The 3dδ level of ClH¹⁷⁺ at R = 0.25 bohr

An electron in ℝ³ has H = −½Δ − 17/r_A − 1/r_B in atomic units, with A and B fixed 0.25 apart. In ξ = (r_A+r_B)/0.25 and η = (r_B−r_A)/0.25, 3dδ has axial angular momentum m = 2, no node in ξ and no node in η. We enclose the 3dδ eigenvalue E.

Bounds are rounded outwards (lower ones down, upper ones up). Gaps and percentages come from the printed numbers, unless stated otherwise.

At R = 0 the level is the 3d state of charge 18, at −18. At large R, 3dδ becomes A's n = 3 parabolic state with n₁ = 0, n₂ = 0, at −289/18. The united-atom series −18 + (136/35)R² estimates −17.757, without proof.

With E = −32p², 2r_Ar_B(H−E) splits into
X = −∂(ξ²−1)∂ + 4/(ξ²−1) + p²(ξ²−1) − 4.5ξ on ξ > 1 and Y = −∂(1−η²)∂ + 4/(1−η²) + p²(1−η²) − 4η on |η| < 1.
Let α be X's lowest eigenvalue, and β Y's lowest. Both grow with p, and they cancel at the p of 3dδ. So any p and λ with α ≥ λ ≥ −β prove E ≥ −32p², and the reverse inequalities prove the reverse.

For a lower bound take p = 0.748 and λ = −6.05, and put ν = 4.5/2p = 1125/374 and x = 1.496(ξ−1). Expand in Laguerre functions, f = x e^(−x/2) Σ cₖLₖ⁽²⁾(x), whose squared norms go as the binomials C(k+2,2). X is the diagonal 2.992(k+3/2) − ν(ν−1) − 4.5, plus D†D with D = x d/dx + x/2 − 751/374, minus 2.992/(x+2.992). D†D is a sum of squares that link neighbouring k. The last term is −1 plus more squares, since f²x/(x+2.992) is the minimum of (f−d)² + xd²/2.992 over a second series d with coefficients dₖ. Dropping the squares that reach k ≥ 2 can only lower X + 6.05. It leaves a diagonal tail ≥ 4.98 and this form, exact in the proof and rounded here:
−1.002c₀² + 5.969c₁² + (1.008c₀ + 3c₁)² + (c₀ − d₀)² + 3(c₁ − d₁)² + 1.003(d₀ − d₁)².
Gaussian elimination, here and below on the exact form, gives the pivots 2.00 (d₀), 0.515 (c₀), 3.01 (d₁), 0.197 (c₁). Each negative one counts an eigenvalue under λ, and with no negative pivot, α ≥ −6.05.

On series Σ (2l+1)uₗPₗ⁽²⁾(η) of associated Legendre functions, Y − 6.05 has the form Σ C(l+2,4)[(2l+1)(l²+l−10.05)uₗ² + 4(l+3)(uₗ−uₗ₊₁)² + 0.559504(l+3)(l+4)(uₗ−uₗ₊₂)²/(2l+3)]. Dropping the squares that reach l ≥ 6 leaves a tail ≥ 31.95 and this symmetric 4×4 band matrix:
l | diagonal | to l+1 | to l+2 | pivot
2 | 2.148 | −20 | −2.398 | 2.15
3 | 221.3 | −120 | −13.06 | 35.1
4 | 1886 | −420 | – | 1305
5 | 8114 | – | – | 7938
With no negative pivot, β ≥ 6.05 and E ≥ −32(0.748)² ≥ −17.91.

For an upper bound keep every square, but set the coefficients with k ≥ 2 or l ≥ 6 to zero, which can only raise α and β. At p = 0.745, λ = −6.1 and ν = 450/149, X + 6.1 gives
−1.031c₀² + 5.847c₁² + (1.020c₀ + 3c₁)² + 3(0.02013c₁)² + (c₀ − d₀)² + 3(c₁ − d₁)² + 1.007(d₀ − d₁)² + 4.027d₁²,
which is about −0.47 at (d₀, c₀, d₁, c₁) = (3, 6, 0, −1), so α < −6.1. Y − 6.1 gives Σ C(l+2,4)[(2l+1)(l²+l−10.1)uₗ² + 4(l+3)(uₗ−uₗ₊₁)² + 0.555025(l+3)(l+4)(uₗ−uₗ₊₂)²/(2l+3)], which is about −223 at (u₂, u₃, u₄, u₅) = (100, 10, 1, 0). So β < 6.1 and E < −17.76.

Keeping N Laguerre and L Legendre terms, and tuning p, gives these bounds on E. The spreads are the distances between the two bounds on α, and on β, at the true p.
N | L | α spread | β spread | lower | upper | gap/(−E) | time
0 | 0 | – | – | −33.5 | none | – | 5 ms
2 | 2 | 4×10⁻⁵ | 0.8 | −19.7 | −17.7 | 11% | 7 ms
2 | 4 | 4×10⁻⁵ | 0.0005 | −17.8023 | −17.8012 | 0.0062% | 7 ms
2 | 6 | 4×10⁻⁵ | 3×10⁻⁸ | −17.801308 | −17.801229 | 0.00044% | 6 ms
3 | 6 | 1×10⁻⁶ | 3×10⁻⁸ | −17.8012578 | −17.8012547 | 1.7×10⁻⁵% | 7 ms
4 | 6 | 1×10⁻⁷ | 3×10⁻⁸ | −17.80125599 | −17.80125564 | 2.0×10⁻⁶% | 7 ms
The first row, with no squares, solves 6p + 2.25/p − 5.0625/p² = 3.5. With long cuts but one whole group of squares omitted, the bound is −28.0 without 4(1−η) (57% too low), −19.0 without the differences of the dₖ (6.7% too low), −18.9 without p²(1−η²) (6.2% too low) and −18.9 without D†D (6.2% too low). The estimate −17.757 was 0.25% too high.

Uncertified, the eigenfunctions of X and Y for 3dδ have ⟨ξ⟩ = 3.751, ⟨ξ²⟩ = 16.16, ⟨η⟩ = 0.186 and ⟨η²⟩ = 0.167. So ⟨1/r_A⟩ = 8(3.751 + 0.186)/(16.16 − 0.167) = 1.97, ⟨1/r_B⟩ = 8(3.751 − 0.186)/(16.16 − 0.167) = 1.78. Their unrounded values give ⟨−½Δ⟩ = 17.5 and, by the virial theorem, dE/dR = 1.3.

Going through the united atom's n = 3 shell, cuts that reach a gap of 0.01% before rounding give:
level | ξ, η nodes | p | N | L | E
3sσ | 2, 0 | 0.74 | 4 | 5 | [−17.322, −17.320]
3pσ | 1, 1 | 0.75 | 3 | 6 | [−18.135, −18.134]
3pπ | 1, 0 | 0.74 | 5 | 5 | [−17.591, −17.589]
3dσ | 0, 2 | 0.76 | 3 | 6 | [−18.302, −18.299]
3dπ | 0, 1 | 0.75 | 3 | 6 | [−18.052, −18.049]
3dδ | 0, 0 | 0.75 | 2 | 4 | [−17.803, −17.801]
This proves 3dσ < 3pσ < 3dπ < 3dδ < 3pπ < 3sσ.